Is there a complete gap above band 1 of a face-centred cubic lattice with space group F4̄3m?

An atom in the infinite continuum has H = −∇² + V with

V = 4 cos x cos y cos z − 2.5 sin x sin y sin z + (cos 2x + cos 2y + cos 2z).

Lengths are in units of a/2π and energies of (2πħ/a)²/2m, for a cube of side a. Reciprocal vectors G = (h, j, l) have integer entries that are all even or all odd, and |G|² = h² + j² + l². Bound Δ = min E₂(k) − max E₁(k), over the whole Brillouin zone of the primitive cell.

Bounds are rounded outwards (lower ones down, upper ones up), and squared distances are rounded up. Percentages and bounds on Δ come from the printed numbers, unless marked “before rounding” or “by slope”.

Term by term V ≥ −(4×1 + 2.5×1 + 1×3) = −9.5, and subdividing the cell proves V ≥ v = −5.51. Treated as separate oscillators (uncertified), the wells give Δ ≈ 2.2.

well at (in units of π) | per primitive cell | V | curvatures κ | quanta √(2κ) | lowest level
(1/2, 1/2, 1/2) | 1 | −5.50 | 6.50, 6.50, 6.50 | 3.61, 3.61, 3.61 | −0.09
(1/2, 1/2, 3/2) | 1 | −0.50 | 1.50, 1.50, 1.50 | 1.73, 1.73, 1.73 | 2.10

Symmetry and time reversal leave 1/48 of the zone, a polyhedron with corners Γ = (0, 0, 0), L = (1/2, 1/2, 1/2), X = (1, 0, 0), U = (1, 1/4, 1/4), K = (3/4, 3/4, 0) and W = (1, 1/2, 0), where |k|² ≤ 5/4. Plane waves up to a cutoff give upper bounds. On the rest H(k) ≥ d(G) = (|G| − |k|max)² − 5.51. If every d exceeds 1.3, subtracting Σ V|G⟩⟨G|V/(d − 1.3) over them (Schur) gives a lower matrix, whose levels below 1.3 are lower bounds at every k. Where a coarse search puts the edges, the two matrices give:

G² up to | waves | least d | E₁ at W | E₂ at L
8 | 27 | (√11 − 1.12)² − 5.51 ≈ −0.7 | ≤ −0.65, no lower bound | ≤ 0.49, no lower bound
16 | 65 | (√19 − 1.12)² − 5.51 ≈ 5.0 | [−0.919, −0.854] | [0.382, 0.401]
27 | 169 | (√32 − 1.12)² − 5.51 ≈ 15.1 | [−0.87228, −0.87199] | [0.39529, 0.39538]

With 169 waves, the symmetry points and corners show that Δ ≤ 0.4 + 0.88 = 1.28:

k | levels for V = 0 | E₁ | E₂
Γ | 0, 3 (×8) | [−1.15, −1.14] | [1.20, 1.21]
L | 3/4 (×2) | [−0.95, −0.94] | [0.39, 0.40]
X | 1 (×2) | [−0.88, −0.87] | [0.45, 0.46]
W | 5/4 (×4) | [−0.88, −0.87] | [0.47, 0.48]
U | 9/8 (×3) | [−0.88, −0.87] | [0.46, 0.47]

In between, use that H(k) − |k|² is affine in k. Cut the domain into eight cells and freeze the lowest state of each centre. Its energy is at least E₁ and convex in k, so the corners prove E₁ ≤ −0.61:

corners (worst 6 cells) | top Ritz value there
Γ, X, U, (1/2, 1/4, 0) | −0.82, −0.66, −0.61, −0.98
(1/2, 1/8, 1/8), L, U, (1/2, 1/4, 0) | −0.95, −0.80, −0.68, −0.93
(3/8, 3/8, 0), L, K, (1/2, 1/4, 0) | −0.96, −0.80, −0.69, −0.94
Γ, L, (1/2, 1/8, 1/8), (1/2, 1/4, 0) | −1.01, −0.70, −1.00, −0.98
Γ, L, (3/8, 3/8, 0), (1/2, 1/4, 0) | −1.01, −0.70, −1.00, −0.98
(1/2, 1/4, 0), L, K, W | −0.85, −0.78, −0.78, −0.73

For E₂, cut the domain afresh, and in each cell add to the lower matrix a large multiple of the projector on the centre's lowest state. That has rank one, so the least eigenvalue μ is still at most E₂. For any point c, μ − |k − c|² is concave in k, so its least value at the corners bounds the whole cell. With rounded entries this gives E₂ ≥ 0.22, as the worst cell keeps the better bound that the same test gave on a larger cell, from which it was cut:

corners (worst 6 cells) | μ there | c | squared distance to c | least difference | bound kept from a larger cell
Γ, L, (1/2, 1/8, 1/8), (1/2, 1/4, 0) | 1.19, 0.20, 0.68, 0.64 | L | 0.75, 0, 0.29, 0.32 | 0.20 | 0.22 on Γ, L, U, W
(1/2, 1/8, 1/8), L, U, (1/2, 1/4, 0) | 0.64, 0.33, 0.35, 0.62 | (0.74, 0.38, 0.38) | 0.19, 0.09, 0.11, 0.22 | 0.24 | –
(1/2, 1/4, 0), L, K, W | 0.55, 0.37, 0.43, 0.41 | (0.73, 0.5, 0.27) | 0.19, 0.11, 0.14, 0.15 | 0.26 | –
(1/2, 1/4, 0), L, U, W | 0.55, 0.37, 0.41, 0.41 | (0.73, 0.5, 0.27) | 0.19, 0.11, 0.14, 0.15 | 0.26 | –
(3/8, 3/8, 0), L, K, (1/2, 1/4, 0) | 0.63, 0.33, 0.39, 0.62 | (0.6, 0.6, 0.29) | 0.19, 0.07, 0.13, 0.22 | 0.26 | –
(1/4, 1/4, 1/4), L, (3/8, 3/8, 0), (1/2, 1/4, 0) | 0.72, 0.27, 0.66, 0.64 | L | 0.19, 0, 0.29, 0.32 | 0.27 | –

Conversely, E₁ ≥ −0.87228 at W and E₂ ≤ 0.39538 at L, so Δ ≤ 1.26766. The slack is the distance to that, as a share of its size. Now bisect the worst cell repeatedly, each half keeping its parent's bound if that is better. Here the corner values and distances aren't rounded. For comparison, the last column uses only that √(E + 5.51) has slope at most 1 in k, with at least as many cells.

cells | max E₁ ≤ | min E₂ ≥ | Δ ≥ | slack | time | Δ ≥, by slope
3 + 3 | −0.57 | 0.21 | 0.78 | 38% | 0.1 s | −5.70
8 + 8 | −0.61 | 0.22 | 0.83 | 35% | 0.4 s | −3.83
40 + 40 | −0.78 | 0.36 | 1.14 | 10% | 2.3 s | −1.40
200 + 200 | −0.862 | 0.395 | 1.257 | 0.84% | 12 s | −0.10
800 + 200 | −0.87165 | 0.39524 | 1.26689 | 0.061% | 18 s | 0.48

So 1.26689 ≤ Δ ≤ 1.26766, and the gap is complete. Before rounding, the cutoff's uncertainty in the two levels behind the upper bound makes up 48% of this interval. Discarding the cells whose bounds rule them out puts the minimum within 0.28 of L, up to symmetry. The oscillator estimate is about 1.7 times the gap.

The same proof at other depths gives:

V scaled by | max E₁ | min E₂ | Δ
0.25 | [0.89, 0.90] | [0.80, 0.81] | [−0.10, −0.08]
0.5 | [0.40, 0.41] | [0.73, 0.74] | [0.32, 0.34]
0.75 | [−0.20, −0.18] | [0.59, 0.60] | [0.77, 0.80]
1 | [−0.87228, −0.87165] | [0.39524, 0.39538] | [1.26689, 1.26766]

The gap opens between 0.25 and 0.5 times this depth.